The transverse-field Ising model on a polyhedron of 6 triangles and 3 quadrilaterals, at Γ = 4

With Pauli matrices on 8 sites, H = C − Γ Σ Xᵢ and C = Σ J ZᵢZⱼ over 15 bonds:
J = 2 on 2–4, 2–7, 3–4, 3–7, 4–5, 6–7
J = 1 on 1–5, 1–6, 2–3, 4–8, 5–8, 6–8, 7–8
J = −1 on 1–2, 5–6
Bound the lowest energy E₀.

Bounds are rounded outwards (lower ones down, upper ones up), and the values g(b) are rounded down before they are summed. Errors come from the printed bounds.

C is least, −13, in 4 configurations, such as {1,4,7} down, which frustrates 1–2, 2–3, 5–8, 6–8. So −13 − 8×4 = −45 ≤ E₀ ≤ −32, the energy with every X = 1. Give each site half of its bonds' energy, of size at most ½Σ|J|. Xᵢ anticommutes with that, so E₀ ≥ −√(4² + 1.5²) − √(4² + 2²) − 3×√(4² + 2.5²) − √(4² + 3²) − 2×√(4² + 3.5²) ≥ −38.526.

No off-diagonal element is positive, so E₀ ≥ min Hψ/ψ over configurations, for any ψ > 0 (Barta). Take ψ = r^(C/2) with r = 0.8945. If flipping site i raises C by 2bᵢ, then Hψ/ψ = Σ g(bᵢ) with g(b) = −b/2 − 4×0.8945ᵇ, which is at least −5.333 at b = 7, −5.05 at 6, −4.791 at 5, −4.561 at 4, −4.363 at 3, −4.201 at 2, −4.078 at 1, −4 at 0, −3.972 at −1, −4 at −2, −4.089 at −3, −4.248 at −4, −4.485 at −5, −4.809 at −6, −5.23 at −7. The worst configuration at each value of C:
C | configurations | down spins of the worst | Hψ/ψ
−13 | 4 | {1,4,7} | 2g(7) + 3g(3) + g(2) + g(1) + g(0) ≥ −36.034
−11 | 6 | {4,7} | 2g(7) + g(4) + g(3) + 2g(1) + g(0) + g(−1) ≥ −35.718
−9 | 8 | {3,5,6} | 3g(5) + g(3) + 2g(1) + g(0) + g(−2) ≥ −34.892
−7 | 12 | {1,4,5,7} | g(7) + 2g(3) + 2g(2) + g(1) + g(−1) + g(−3) ≥ −34.6
−5 | 28 | {3…7} | g(6) + g(4) + g(3) + 2g(1) + 2g(−1) + g(−3) ≥ −34.163
−3 | 48 | {2…6} | 2g(5) + g(2) + 2g(1) + g(−1) + g(−2) + g(−5) ≥ −34.396
−1 | 34 | {1…6} | g(5) + g(3) + g(2) + g(0) + 3g(−1) + g(−5) ≥ −33.756
1 | 26 | {1,4} | g(7) + g(3) + g(1) + 2g(−1) + 2g(−2) + g(−7) ≥ −34.948
3 | 28 | {4} | g(7) + g(1) + g(0) + 2g(−1) + g(−2) + g(−3) + g(−7) ≥ −34.674
5 | 22 | {4,5} | g(3) + g(1) + 2g(0) + 2g(−1) + g(−5) + g(−7) ≥ −34.1
7 | 20 | {2…7} | g(4) + 3g(1) + 3g(−5) + g(−6) ≥ −35.059
9 | 8 | {1…7} | g(4) + 3g(−1) + g(−4) + 3g(−5) ≥ −34.18
11 | 4 | {5} | g(3) + g(1) + g(−2) + g(−3) + g(−4) + 2g(−5) + g(−7) ≥ −34.978
13 | 4 | {1,5} | g(1) + g(−1) + g(−2) + 2g(−3) + g(−5) + g(−6) + g(−7) ≥ −34.752
15 | 2 | {1} | g(1) + 2g(−1) + g(−4) + g(−5) + g(−6) + 2g(−7) ≥ −36.024
17 | 2 | {} | g(−1) + 2g(−3) + 2g(−4) + g(−5) + 2g(−7) ≥ −35.591
So Barta's bound is E₀ ≥ −36.034.

The eigenvector certifies −33.95642 ≤ E₀ ≤ −33.95641. It has mean X ≈ 0.94, and weight ≈ 0.079 on the 4 minima of C. Optimized Barta and Rayleigh bounds, with sizes counted after symmetry, and errors from that upper end relative to the 1.95641 that it gains below −32:
  log ψ ∝ C (1 parameter): −36.031 (106%) and −33.904 (2.7%)
  a weight per bond (9 parameters): −34.819 (44%) and −33.920 (1.9%)
  + ZᵢZⱼ at distance 2 (18 parameters): −34.123 (8.5%) and −33.95592 (0.025%)
  + any function of each bᵢ (31 parameters): −34.002 (2.3%) and −33.95630 (<0.01%)
Minimizing ⟨H⟩ subject only to ⟨O†O⟩ ≥ 0 needs no enumeration. It gives −34.056 (5.1%; 60 moments) with O spanned by 1 and single Paulis, −34.056 (5.1%; 140 moments) with bond ZZ too and −33.9575 (0.056%; 879 moments, 0.4 s) with all bond strings.

The two simple lower bounds at other fields, each retuned, with wC shared out among the sites and the rest bounded by C's minimum:
Γ | w | anticommutation ≥ | r | Barta ≥ | E₀ ≤
0.25 | 0.05 | −14.63 | 0.603 | −13.68 | −13.33
1 | 0.3 | −19.36 | 0.749 | −16.84 | −15.29
3 | 0.85 | −32.08 | 0.8683 | −29.00 | −26.62
10 | 1 | −82.87 | 0.9528 | −81.82 | −80.79